The Neumann gap of a polyomino of 26 squares

· · · A · · · ·
B C D E F G H I
· J K L M N · ·
· O P Q R S · ·
· T U V · · · ·
W X · Y · · · ·
· Z · · · · · ·

With ∂ψ/∂n = 0 on the boundary of these 26 unit squares, the continuum −∇² has λ₁ = 0. Bound λ₂. Does the Payne–Weinberger bound for convex regions survive?

Bounds are rounded outwards (lower ones down, upper ones up). Widths come from the printed bounds.

Let m be the mean of ψ on a square. Over adjacent pairs, Σ(m − m′)² ≤ ∫|∇ψ|², and the variance within the squares is at most ∫|∇ψ|²/π². Adding the variances between and within them gives 1/λ₂ ≤ 1/a + 1/π², where a is the gap of the squares' graph Laplacian.

Dropping CJ, EL, FM, GN, OP, PQ, QR, RS, TU and UV leaves a tree. Join every pair of squares by its path. By Cauchy–Schwarz, 26/a is at most the largest total length of the paths through one link.

link | smaller side | sizes | each side's summed distances to it | total length
DK | ABCDEFGHI | 9, 17 | 20, 45 | 9×17 + 17×20 + 9×45 = 898
KL | LMNQRSVY | 8, 18 | 14, 52 | 8×18 + 18×14 + 8×52 = 812
DE | AEFGHI | 6, 20 | 11, 65 | 6×20 + 20×11 + 6×65 = 730
JK | JOTWXZ | 6, 20 | 14, 54 | 6×20 + 20×14 + 6×54 = 724
JO | OTWXZ | 5, 21 | 9, 74 | 5×21 + 21×9 + 5×74 = 664
OT | TWXZ | 4, 22 | 5, 95 | 4×22 + 22×5 + 4×95 = 578
EF | FGHI | 4, 22 | 6, 86 | 4×22 + 22×6 + 4×86 = 564
LM | MNRS | 4, 22 | 4, 76 | 4×22 + 22×4 + 4×76 = 480
TX | WXZ | 3, 23 | 2, 117 | 3×23 + 23×2 + 3×117 = 466
FG | GHI | 3, 23 | 3, 108 | 3×23 + 23×3 + 3×108 = 462
LQ | QVY | 3, 23 | 3, 78 | 3×23 + 23×3 + 3×78 = 372
GH | HI | 2, 24 | 1, 131 | 2×24 + 24×1 + 2×131 = 334
QV | VY | 2, 24 | 1, 101 | 2×24 + 24×1 + 2×101 = 274
MN | NS | 2, 24 | 1, 99 | 2×24 + 24×1 + 2×99 = 270
CD | BC | 2, 24 | 1, 79 | 2×24 + 24×1 + 2×79 = 230
KP | PU | 2, 24 | 1, 71 | 2×24 + 24×1 + 2×71 = 214
HI | I | 1, 25 | 0, 155 | 25 + 155 = 180
WX | W | 1, 25 | 0, 141 | 25 + 141 = 166
XZ | Z | 1, 25 | 0, 141 | 25 + 141 = 166
VY | Y | 1, 25 | 0, 125 | 25 + 125 = 150
NS | S | 1, 25 | 0, 123 | 25 + 123 = 148
BC | B | 1, 25 | 0, 103 | 25 + 103 = 128
MR | R | 1, 25 | 0, 101 | 25 + 101 = 126
AE | A | 1, 25 | 0, 95 | 25 + 95 = 120
PU | U | 1, 25 | 0, 95 | 25 + 95 = 120

So a ≥ 13/449 and λ₂ ≥ 0.0288. The full Laplacian has the diagonal (1, 1, 3, 3, 4, 3, 3, 2, 1, 3, 4, 4, 4, 3, 3, 4, 4, 3, 2, 3, 3, 3, 1, 3, 1, 1). With 0.136 taken off it, the pivots are 0.864, 0.864, 1.71, 2.28, 2.27, 2.42, 2.45, 1.46, 0.177, 2.09, 2.49, 2.59, 2.58, 0.967, 2.07, 2.20, 1.97, 0.227, −27.5, 2.40, 2.06, 2.30, 0.864, 1.17, 0.425, 0.00022. Only S's is negative, so a > 0.136 and λ₂ ≥ 0.134. From above, try a bilinear ψ with these corner values:

  ·   ·   ·  −6  −5   ·   ·   ·   ·
  2   2   0  −4  −6 −11 −16 −21 −23
  2   2   1  −2  −6 −10 −15 −21 −23
  ·   5   4   1  −4  −8 −10   ·   ·
  ·  10   8   4  −1  −7  −9   ·   ·
 21  18  13   6   5   ·   ·   ·   ·
 21  21  21   6   6   ·   ·   ·   ·
  ·  23  23   ·   ·   ·   ·   ·   ·

Summed from A to Z, ∫|∇ψ|² = (12 + 0 + 16 + 88 + 64 + 124 + 156 + 184 + 24 + 60 + 108 + 160 + 120 + 156 + 136 + 148 + 204 + 178 + 30 + 336 + 264 + 166 + 36 + 244 + 4 + 24)/6 = 507, ∫ψ² = (996 + 144 + 64 + 100 + 760 + 2512 + 6162 + 12082 + 17436 + 354 + 90 + 352 + 1824 + 4236 + 1708 + 724 + 102 + 988 + 2616 + 5568 + 2292 + 520 + 14778 + 12106 + 1192 + 17436)/36 = 17857/6 and ∫ψ = 3/2. Without its mean, ψ gives λ₂ ≤ 0.171. On triangles of diameter h, Crouzeix–Raviart elements with Liu's correction, and conforming linear ones, give these lower and upper bounds:

h | edges | lower | upper | width/upper | time
1 | 173 | 0.145 | 0.171 | 15% | 20 ms
1/2 | 658 | 0.152 | 0.163 | 6.7% | 30 ms
1/4 | 2564 | 0.1550 | 0.1591 | 2.6% | 70 ms
1/8 | 10120 | 0.1562 | 0.1578 | 1.0% | 0.6 s (also bounding λ₃ to λ₆)

The farthest corners are 8 apart across and 5 in height. For a convex region, Payne and Weinberger would give λ₂ ≥ π²/89 ≥ 0.110. Here it happens to hold, since λ₂ ≥ 0.1562.